Frustrating spins 1/2 on a tetrahedron with a dangling site on each vertex

All 8 sites have spin s = 1/2. H = Σ J Sᵢ·Sⱼ over 10 bonds:
J = 3 on 4–8
J = 1 on 1–4, 1–5, 2–4, 2–6, 3–4, 3–7
J = x on 1–2, 1–3, 2–3
As x rises from 0, bound the first point x* at which the ground state's total spin changes.

Bounds are rounded outwards (lower ones down, upper ones up), and the intercepts and slopes of the states' lines are rounded up.

Write H = A + xB. For x ≤ 0, Lieb–Mattis applies to the sublattices {1,2,3,8} and {4,5,6,7}, of spins 4×1/2 = 2 and 4×1/2 = 2, so S = 0. Let E be the lowest energy with S = 0, and F that of the other 4 sectors. Certified diagonalization (<0.1 s) gives, at x = 0:
S | multiplets | energy ≥ | slope ⟨B⟩ ≤
0 | 14 | −4.659 | 0.095
1 | 28 | −3.784 | 0.539
2 | 20 | −2.846 | 0.748
3 | 7 | −1.860 | 0.751
The one sector left out has energy ≥ 2.249.

Split B into solvable pieces, with S(…) summing spins:
  0.5 S(1,2,3)² ≥ 0.5×(1/2)×(3/2) = 0.375
Subtract the squares' s(s+1) terms, 1.5×0.75 = 1.125. So B ≥ 0.375 − 1.125 = −0.75. By Weyl, F ≥ −3.784 − 0.75x while E's state at x = 0 gives E ≤ −4.658 + 0.095x, so x* ≥ 0.874/0.845 ≥ 1.03.

E and F are concave, so they lie above their chords and below their states' lines ⟨A⟩ + x⟨B⟩. The spin holds while one of E's lines is under F's chords, and has changed once one of F's lines is under E's chords.
x = 2: E ≥ −5.362 with line −4.139 − 0.61x, and F ≥ −4.762 (S = 1) with line −3.337 − 0.712x.
  [0, 2] is safe: at worst, where two of E's lines meet at 0.519/0.705, −4.588 < −4.144.

So S = 0 for every x up to 2, and x* is larger, if it exists. Classical spins start to cant near 0.333. Further diagonalization finds a ground state with S = 0 at x = 3, 5 and 10.